3-state Potts model on the trellis lattice, with J₁, J₂, J₂′, J₃ and J₄

The infinite trellis lattice has sites (0,0), (0,1), repeated with periods (2,0) and (1,2), with metric R² = x² + 3y². Each site has one of 3 colours s, and H = Σ J δ(sᵢ, sⱼ), counting each pair once, with couplings labelled by symmetry class.

class | R² | example | pairs per site
1 | 3 | (0,0) to (0,1) | 1/2
2 | 4 | (1,−1) to (0,0) | 1
2′ | 4 | (0,0) to (2,0) | 1
3 | 7 | (0,0) to (2,1) | 1
4 | 12 | (3,−1) to (0,0) | 1

Bound the ground-state energy per site, E₀, for (J₁, J₂, J₂′, J₃, J₄) = (20, 5, −4, −10, 4), (4, −4, 1, −1, 2), (5, 1, 2, 1, 1) and (5, 2, −2, −4, 1).

With spatial averages P = ⟨δ(sᵢ, sⱼ)⟩, the energy per site is E = (1/2)J₁P₁ + J₂P₂ + J₂′P₂′ + J₃P₃ + J₄P₄. An inequality that holds in every state of a small cluster can be averaged over all the cluster's symmetry images. That makes it a linear constraint on these moments in any configuration, periodic or not. Below, a, b, c, … are the values on a cluster's sites, in order, and brackets give the classes of their pairs. Each step adds a constraint that the last optimum violates, and minimizes E again. The steps were picked from a wider search, with the final certificate known.

For (20, 5, −4, −10, 4), E = 10P₁ + 5P₂ − 4P₂′ − 10P₃ + 4P₄. Term by term, E ≥ −14 at the moments (P₁, P₂, P₂′, P₃, P₄) = (0, 0, 1, 1, 0).
On the right triangle a (0,0), b (2,0), c (0,1) [ac in class 1; ab in 2′; bc in 3], weights 1, −1, 1 give ⟨Σ N²⟩ = 3 + 2P₁ − 2P₂′ − 2P₃ ≥ 1, or L₁ = 1 + P₁ − P₂′ − P₃ ≥ 0. Here N is the total weight of the sites of one colour, and 3 integers with a given sum have the least Σ N² when as equal as possible. It was −1 at the last optimum; now linear programming gives E ≥ −10 at (0, 0, 0, 1, 0).
On the rhombus a (−1,−1), b (1,−1), c (0,0), d (2,0) [ac, bc, bd in 2; ab, cd in 2′; ad in 4], unit weights give ⟨Σ N²⟩ = 4 + 6P₂ + 4P₂′ + 2P₄ ≥ 4+1+1, or L₂ = −1 + 3P₂ + 2P₂′ + P₄ ≥ 0. It was −1; now E ≥ −25/3 at (0, 1/3, 0, 1, 0).
On a (1,−1), b (2,0), c (0,1), d (−2,0) [ab in 2; bc, cd in 3; da in 4], one of a = b, b = c, c = d, d ≠ a must fail. Their failure rates obey (1 − P₂) + 2(1 − P₃) + (P₄) ≥ 1, or L₃ = 2 − P₂ − 2P₃ + P₄ ≥ 0. It was −1/3; now E ≥ −8 at (0, 1/4, 1/8, 7/8, 0).
On a (0,0), b (0,1), c (2,1), d (−1,2), e (1,2), with [ab] for δ(a, b), add these lines, whose means follow the arrows:
  2[ab] → 2P₁
  [bd] + [be] − [ce] → P₂
  [de] − [bc] → 0, in class 2′
  −4[ac] → −4P₃
  3[cd] → 3P₄
  2[ae] − 2[ad] → 0, in a further class 5, with R² = 13
Over 3⁵ states the least sum is −3, so L₄ = 3 + 2P₁ + P₂ − 4P₃ + 3P₄ ≥ 0. It was −1/4; now E ≥ −39/5 at (0, 1/5, 1/5, 4/5, 0).
The certificate is E + 39/5 = (34/5)L₁ + (7/5)L₂ + (4/5)L₄ + (8/5)P₁ + (1/5)P₄, in which no term is negative. From above, a search of periodic cells suggests colour 1 where 6x + 5y ≡ 0, 1, 2, 6, 8, 14, 17, 23, 25, 29 mod 30; colour 2 for 4, 7, 13, 15, 19, 20, 21, 22, 26, 28; otherwise colour 3 (30-site cell). Per cell 0 of 15, 6 of 30, 6 of 30, 24 of 30 and 0 of 30 pairs are alike, which matches the optimum, so E₀ = −39/5.
Relative to the ordering energy (a uniformly random configuration’s energy minus this one’s), 5/3 + 39/5 = 142/15, the gap went 65%, 23%, 5.6%, 2.1%, 0, and dropping one constraint reopens it to 51% (L₁), 9.2% (L₂) or 2.1% (L₄). For general couplings the multipliers are (4J₂ − 6J₂′ + J₃)/5 on L₁, (4J₂ − J₂′ + J₃)/10 on L₂, (3J₂′ − 2J₂ − 3J₃)/10 on L₄, (5J₁ − 4J₂ + 6J₂′ + 4J₃)/10 on P₁ and (J₂ − 4J₂′ + 4J₃ + 5J₄)/5 on P₄. Varying J₂ alone, the proof holds for 4 ≤ J₂ ≤ 9. Below 4 the structure is beaten by colour 1 at (0,0), (2,1); colour 2 at (1,−1), (1,2); otherwise colour 3, with periods (4,0), (2,4) (8-site cell), with moments (0, 1/4, 0, 1, 1/4). Above 9 it is beaten by colour 1 at (0,0), (2,1); colour 2 at (2,0), (0,1); otherwise colour 3, with periods (4,0), (2,4) (8-site cell), with moments (1/2, 0, 1/2, 1, 0).

For (4, −4, 1, −1, 2), E = 2P₁ − 4P₂ + P₂′ − P₃ + 2P₄. With L₁ to L₄, E ≥ −9/2 at (0, 1, 0, 1/2, 0).
On (1,−1), (0,0), (2,0) [ab, ac in 2; bc in 2′], weights −1, 1, 1 give ⟨Σ N²⟩ = 3 − 4P₂ + 2P₂′ ≥ 1, or L₅ = 1 − 2P₂ + P₂′ ≥ 0. It was −1; now E ≥ −3 at (0, 1, 1, 0, 0).
The certificate is E + 3 = L₁ + 2L₅ + P₁ + 2P₄. Take colour 1 where 2x + 3y ≡ 0, 1, 2 mod 6; otherwise colour 2 (6-site cell). Per cell 0 of 3, 4 of 6, 2 of 6, 4 of 6 and 0 of 6 pairs are alike, and the moments are (0, 2/3, 1/3, 2/3, 0), so E₀ = −3.
Relative to the ordering energy, 3, the gap went 50%, 0, and dropping one constraint reopens it to 17% (L₁) or 50% (L₅). The simpler choice of colour 1 where 2x − y ≡ 0, 3 mod 8; otherwise colour 2 (4-site cell) has moments (0, 1/2, 0, 1, 1/2), so the certificate's nonzero term is P₄ = 1/2, and it lies 2·(1/2) = 1 above the lower bound.

For (5, 1, 2, 1, 1), E = (5/2)P₁ + P₂ + 2P₂′ + P₃ + P₄. With L₁ to L₅, E ≥ 1/3 at (0, 1/3, 0, 0, 0).
On the rectangle a (0,0), b (2,0), c (0,1), d (2,1) [ac, bd in 1; ab, cd in 2′; ad, bc in 3], unit weights give ⟨Σ N²⟩ = 4 + 4P₁ + 4P₂′ + 4P₃ ≥ 4+1+1, or L₆ = −1 + 2P₁ + 2P₂′ + 2P₃ ≥ 0. It was −1; now E ≥ 5/6 at (0, 1/3, 0, 1/2, 0).
The certificate is E − 5/6 = (1/3)L₂ + (1/2)L₆ + (3/2)P₁ + (1/3)P₂′ + (2/3)P₄. Take colour 1 where 2x + 3y ≡ 0, 2, 7, 10, 15, 17 mod 18; colour 2 for 1, 4, 9, 11, 12, 14; otherwise colour 3 (18-site cell). Per cell 0 of 9, 6 of 18, 0 of 18, 9 of 18 and 0 of 18 pairs are alike, which matches the optimum, so E₀ = 5/6.
Relative to the ordering energy, 5/2 − 5/6 = 5/3, the gap went 30%, 0, and dropping one constraint reopens it to 20% (L₂) or 30% (L₆). For general couplings the multipliers are J₂/3 on L₂, J₃/2 on L₆, (J₁ − 2J₃)/2 on P₁, (3J₂′ − 2J₂ − 3J₃)/3 on P₂′ and (3J₄ − J₂)/3 on P₄. Varying J₄ alone, the proof holds for J₄ ≥ 1/3. Below 1/3 the structure is beaten by colour 1 where 2x − y ≡ 0, 1 mod 6; colour 2 for 4, 5; otherwise colour 3 (6-site cell), with moments (0, 0, 0, 1/2, 1).

For (5, 2, −2, −4, 1), E = (5/2)P₁ + 2P₂ − 2P₂′ − 4P₃ + P₄. With L₁ to L₆, E ≥ −15/4 at (1/2, 0, 1/2, 1, 0).
The certificate is E + 15/4 = (5/2)L₁ + (1/4)L₂ + (5/4)P₂ + (3/2)(1 − P₃) + (3/4)P₄. Take colour 1 at (0,0), (2,1); colour 2 at (2,0), (0,1); otherwise colour 3, with periods (4,0), (2,4) (8-site cell). Per cell 2 of 4, 0 of 8, 4 of 8, 8 of 8 and 0 of 8 pairs are alike, which matches the optimum, so E₀ = −15/4.
Relative to the ordering energy, −1/6 + 15/4 = 43/12, dropping one constraint reopens the gap to 53% (L₁). Dropping just L₂ costs nothing. As P₂′ = 1/2 + (1/2)L₂ − (3/2)P₂ − (1/2)P₄, any configuration within ε of E₀ has 1/2 − (6/5)ε ≤ P₂′ ≤ 1/2 + 2ε.

The searches whose results were kept took 0.09 s, with candidate clusters and inequalities already listed.